3-state Potts model on the double hcp lattice, with J₁, J₁′, J₁″ and J₂

The infinite double hcp lattice has sites (0,0,0), (0,0,2) of type A and (0,1,−1), (1,0,1) of type B, repeated with periods (1,1,0), (−1,2,0) and (0,0,4), with metric R² = x² + xy + y² + 2z². Each site has one of 3 colours s, and H = Σ J δ(sᵢ, sⱼ), counting each pair once, with couplings labelled by symmetry class.

class | R² | example | pairs per site
1 | 3 | (0,0,0) to (1,0,1), A–B | 3
1′ | 3 | (0,0,0) to (1,1,0), A–A | 3/2
1″ | 3 | (1,0,1) to (0,2,1), B–B | 3/2
2 | 6 | (0,0,0) to (0,2,1), A–B | 3

Bound the ground-state energy per site, E₀, for (J₁, J₁′, J₁″, J₂) = (3, 3, 1, −1), (−3, 2, 1, 1) and (10, 10, 11, 8).

With spatial averages P = ⟨δ(sᵢ, sⱼ)⟩, the energy per site is E = 3J₁P₁ + (3/2)J₁′P₁′ + (3/2)J₁″P₁″ + 3J₂P₂. An inequality that holds in every state of a small cluster can be averaged over all the cluster's symmetry images. That makes it a linear constraint on these moments in any configuration, periodic or not. Below, a, b, c, … are the values on a cluster's sites, in order, and brackets give the classes of their pairs. Each step adds a constraint that the last optimum violates, and minimizes E again. The steps were picked from a wider search, with the final certificate known.

For (3, 3, 1, −1), E = 9P₁ + (9/2)P₁′ + (3/2)P₁″ − 3P₂. Term by term, E ≥ −3 at the moments (P₁, P₁′, P₁″, P₂) = (0, 0, 0, 1).
On the regular tetrahedron a (2,−1,0), b (0,0,0), c (1,1,0), d (1,0,1) [ad, bd, cd in class 1; ab, ac, bc in 1′], unit weights give ⟨Σ N²⟩ = 4 + 6P₁ + 6P₁′ ≥ 4+1+1, or L₁ = −1 + 3P₁ + 3P₁′ ≥ 0. Here N is the total weight of the sites of one colour, and 3 integers with a given sum have the least Σ N² when as equal as possible. It was −1 at the last optimum; now linear programming gives E ≥ −3/2 at (0, 1/3, 0, 1).
On the regular tetrahedron a (0,0,0), b (0,−1,1), c (1,0,1), d (−1,1,1) [ab, ac, ad in 1; bc, bd, cd in 1″], unit weights give ⟨Σ N²⟩ = 4 + 6P₁ + 6P₁″ ≥ 4+1+1, or L₂ = −1 + 3P₁ + 3P₁″ ≥ 0. It was −1; now E ≥ −1 at (0, 1/3, 1/3, 1).
On (0,0,0), (1,0,1), (0,2,1) [ab in 1; bc in 1″; ac in 2], weights 1, 1, −1 give ⟨Σ N²⟩ = 3 + 2P₁ − 2P₁″ − 2P₂ ≥ 1, or L₃ = 1 + P₁ − P₁″ − P₂ ≥ 0. It was −1/3; now E ≥ −1/2 at (1/6, 1/6, 1/6, 1).
The certificate is E + 1/2 = (3/2)L₁ + L₂ + (3/2)L₃ + (3/2)(1 − P₂), in which no term is negative. From above, a search of periodic cells suggests colour 1 at (0,0,0), (0,2,1), (0,0,2), (2,0,3); colour 2 at (3,0,0), (1,0,1), (3,0,2), (1,2,3); otherwise colour 3, with periods (2,2,0), (−2,4,0), (0,0,4) (16-site cell). Per cell 8 of 48, 4 of 24, 4 of 24 and 48 of 48 pairs are alike, which matches the optimum, so E₀ = −1/2.
Relative to the ordering energy (a uniformly random configuration’s energy minus this one’s), 4 + 1/2 = 9/2, the gap went 56%, 22%, 11%, 0, and dropping one constraint reopens it to 22% (L₁), 22% (L₂) or 11% (L₃). For general couplings the multipliers are J₁′/2 on L₁, (2J₁ − J₁′ + J₁″)/4 on L₂, (6J₁ − 3J₁′ − 3J₁″)/4 on L₃ and (3J₁′ + 3J₁″ − 6J₁ − 12J₂)/4 on (1 − P₂). Varying J₁″ alone, the proof holds for −1 ≤ J₁″ ≤ 3.

For (−3, 2, 1, 1), E = −9P₁ + 3P₁′ + (3/2)P₁″ + 3P₂. With L₁ to L₃, E ≥ −9 at (1, 0, 0, 0).
On (0,0,0), (1,1,0), (1,0,1) [ac, bc in 1; ab in 1′], weights 1, 1, −1 give ⟨Σ N²⟩ = 3 − 4P₁ + 2P₁′ ≥ 1, or L₄ = 1 − 2P₁ + P₁′ ≥ 0. It was −1; now E ≥ −6 at (1, 1, 0, 0).
On (0,0,0), (0,−1,1), (1,0,1) [ab, ac in 1; bc in 1″], weights −1, 1, 1 give ⟨Σ N²⟩ = 3 − 4P₁ + 2P₁″ ≥ 1, or L₅ = 1 − 2P₁ + P₁″ ≥ 0. It was −1; now E ≥ −9/2 at (1, 1, 1, 0).
The certificate is E + 9/2 = 3L₄ + (3/2)L₅ + 3P₂. Take colour 1 where x + y + z ≡ 0 mod 2; otherwise colour 2 (8-site cell). Per cell 16 of 24, 4 of 12, 4 of 12 and 0 of 24 pairs are alike, and the moments are (2/3, 1/3, 1/3, 0), so E₀ = −9/2.
Relative to the ordering energy, −1/2 + 9/2 = 4, the gap went 113%, 38%, 0, and dropping one constraint reopens it to 75% (L₄) or 38% (L₅). The simpler choice of colour 1 everywhere has moments (1, 1, 1, 1), so the certificate's nonzero term is P₂ = 1, and it lies 3·1 = 3 above the lower bound.

For (10, 10, 11, 8), E = 30P₁ + 15P₁′ + (33/2)P₁″ + 24P₂. With L₁ to L₅, E ≥ 10 at (1/3, 0, 0, 0).
On the square a (0,0,0), b (1,1,0), c (−1,1,1), d (0,2,1) [ac, bd in 1; ab in 1′; cd in 1″; ad, bc in 2], unit weights give ⟨Σ N²⟩ = 4 + 4P₁ + 2P₁′ + 2P₁″ + 4P₂ ≥ 4+1+1, or L₆ = −1 + 2P₁ + P₁′ + P₁″ + 2P₂ ≥ 0. It was −1/3; now E ≥ 14 at (1/3, 0, 0, 1/6).
On the tetrahedron a (0,0,0), b (1,0,1), c (−1,1,1), d (0,2,1) [ab, ac in 1; bc, bd, cd in 1″; ad in 2], unit weights give ⟨Σ N²⟩ = 4 + 4P₁ + 6P₁″ + 2P₂ ≥ 4+1+1, or L₇ = −1 + 2P₁ + 3P₁″ + P₂ ≥ 0. It was −1/6; now E ≥ 57/4 at (1/6, 1/6, 1/6, 1/6).
On a (0,0,0), b (1,1,0), c (−1,2,0), d (1,0,1), e (0,2,1) [ad, bd, be, ce in 1; ab, ac, bc in 1′; de in 1″; ae, cd in 2], unit weights give ⟨Σ N²⟩ = 5 + 8P₁ + 6P₁′ + 2P₁″ + 4P₂ ≥ 4+4+1, or L₈ = −2 + 4P₁ + 3P₁′ + P₁″ + 2P₂ ≥ 0. It was −1/3; now E ≥ 119/8 at (1/12, 5/12, 1/4, 1/12).
On a (0,0,0), b (1,1,0), c (1,0,1), d (−1,1,1), e (0,2,1) [ac, ad, bc, be in 1; ab in 1′; cd, ce, de in 1″; ae, bd in 2], unit weights give ⟨Σ N²⟩ = 5 + 8P₁ + 2P₁′ + 6P₁″ + 4P₂ ≥ 4+4+1, or L₉ = −2 + 4P₁ + P₁′ + 3P₁″ + 2P₂ ≥ 0. It was −1/3; now E ≥ 15 at (1/2, 0, 0, 0).
On a (2,−1,0), b (0,0,0), c (3,0,0), d (1,1,0), e (−1,2,0), f (2,2,0), g (0,3,0), k (1,0,1), l (2,1,1), m (0,2,1), with [ab] for δ(a, b), add these lines, whose means follow the arrows:
  4([dk] + [dl] + [dm]) + 2([ak] + [bk] + [cl] + [em] + [fl] + [gm]) → 24P₁
  5([ac] + [ad] + [bd] + [be] + [cd] + [de] + [df] + [dg] + [fg]) + 3([ab] + [cf] + [eg]) → 54P₁′
  2([kl] + [km] + [lm]) → 6P₁″
  6([al] + [bm] + [ck] + [ek] + [fm] + [gl]) → 36P₂
Over 3¹⁰ states the least sum is 18, so L₁₀ = −3 + 4P₁ + 9P₁′ + P₁″ + 6P₂ ≥ 0. It was −1; now E ≥ 61/4 at (1/3, 1/6, 1/6, 0).
The certificate is E − 61/4 = (11/4)L₈ + (9/2)L₉ + (1/4)L₁₀ + 8P₂. Take colour 1 at (−1,−1,0), (0,0,0), (4,1,0), (2,2,0), (1,0,1), (5,1,1), (−3,2,1), (1,3,1), (−1,−1,2), (0,0,2), (4,1,2), (2,2,2), (0,−5,3), (5,0,3), (0,1,3), (1,2,3); colour 2 at (0,−3,0), (3,0,0), (5,2,0), (0,3,0), (4,0,1), (−1,1,1), (0,2,1), (4,3,1), (0,−3,2), (3,0,2), (5,2,2), (0,3,2), (1,−1,3), (−1,0,3), (3,1,3), (4,2,3); otherwise colour 3, with periods (−2,4,0), (0,0,4), (9,0,0) (48-site cell). Per cell 48 of 144, 12 of 72, 12 of 72 and 0 of 144 pairs are alike, which matches the optimum, so E₀ = 61/4.
Relative to the ordering energy, 57/2 − 61/4 = 53/4, the gap went 40%, 9.4%, 7.5%, 2.8%, 1.9%, 0, and dropping one constraint reopens it to 1.9% (L₈), 2.8% (L₉) or 1.9% (L₁₀). As P₁′ = 1/6 − (1/6)L₈ + (1/6)L₁₀ − (2/3)P₂, any configuration within ε of E₀ has 1/6 − (1/12)ε ≤ P₁′ ≤ 1/6 + (2/3)ε.

The searches whose results were kept took 0.8 s.